Proving the ground-state spin of ions of spin 1 and 3/2 joined by a ligand at 105° as the hopping varies

The cluster has seven orbitals and nine electrons, with model parameters in eV:
- ion A: orbitals d₁ and d₂ at ε = −6.4; U = 5, J = 0.8
- ligand L: orbitals x and y at ε = −8; U = 4, J = 0.8
- ion B: orbitals d₁, d₂ and d₃ at ε = −9.8; U = 5, J = 0.8
Each atom has Σ εᵢnᵢ + U Σ nᵢ↑nᵢ↓, plus Kanamori's (U − 5J/2)nᵢnⱼ − 2J Sᵢ·Sⱼ + J(c†ᵢ↑c†ᵢ↓cⱼ↓cⱼ↑ + h.c.) for each pair of its orbitals. The hopping −t Σσ (c†ᵢσ cⱼσ + h.c.) has t = 1.19 for A(d₁)–L(x); t = −1.19 for B(d₁)–L(x); t = 0.91 for A(d₁)–L(y) and B(d₁)–L(y).

Let H(λ) be this Hamiltonian with every hopping multiplied by λ. E(S) is the finite model's lowest energy with nine electrons and total spin S. Which spin is lowest at each point of 1.6 ≤ λ ≤ 2.4?

Lower bounds are rounded down, intervals where the spin is proved are rounded inwards, and those that contain a crossing outwards. Percentages come from the printed intervals.

Values on a grid prove nothing in between, but each E is a minimum of functions linear in λ, and so is concave. It therefore lies above the chord through any two lower bounds, between their points, and below the straight line ⟨H(λ)⟩ of any one trial state, whose slope is that state's hopping energy per unit λ. The lower bounds below come from verified Cholesky factorizations (the numbers of multiplets are 490 for S = 1/2 and 224 for S = 3/2; 0.2 s in all), and the lines from the lowest state at each point, rounded upwards.

λ | E(1/2) ≥ | line above E(1/2) | E(3/2) ≥ | line above E(3/2) | other spins ≥
1.6 | −50.8667 | −46.535 − 2.7072λ | −50.8789 | −44.7498 − 3.8306λ | −50.8405
2 | −52.1670 | −41.8854 − 5.1407λ | −52.4444 | −44.4695 − 3.9874λ | −51.9175
2.24 | −53.4114 | −41.7041 − 5.2264λ | −53.4103 | −44.318 − 4.0589λ | −52.5790
2.4 | −54.2516 | −41.5903 − 5.2755λ | −54.0631 | −44.223 − 4.0999λ | −53.0246

The lines above E(3/2) from λ = 1.6 and 2 meet at λ ≈ 1.78763, at a height of −51.5975. The nearest rival chord, under E(1/2), is at −51.4766 there and clears both ends too, so S = 3/2 on that whole interval. Between λ = 2 and 1.6, the chord under E(1/2) minus the line −44.4695 − 3.9874λ above E(3/2) goes from 0.2773 to −0.01736, which gives S = 3/2 from 2 down to 1.624. Between λ = 2.4 and 2.24, the chord under E(3/2) minus the line −41.5903 − 5.2755λ above E(1/2) goes from 0.1884 to −0.00288, which gives S = 1/2 from 2.4 down to 2.243. The points were chosen one at a time, each near the middle of a long stretch that was still open. Using every interval's chords and the lines from its two ends, they decide this much:

point added | proved | share of the range left open
1.6 and 2.4 | S = 3/2 on (1.6, 1.63); S = 1/2 on (2.255, 2.4) | 78%
2 | S = 3/2 on (1.6, 2.23); S = 1/2 on (2.247, 2.4) | 2.1%
2.24 | S = 3/2 on (1.6, 2.23869); S = 1/2 on (2.23923, 2.4) | 0.068%

The quartet and the doublet cross somewhere in 2.23869 ≤ λ ≤ 2.23923. At λ = 2.24 their lines' slopes are −4.0589 and −5.2264, so raising λ favours the doublet.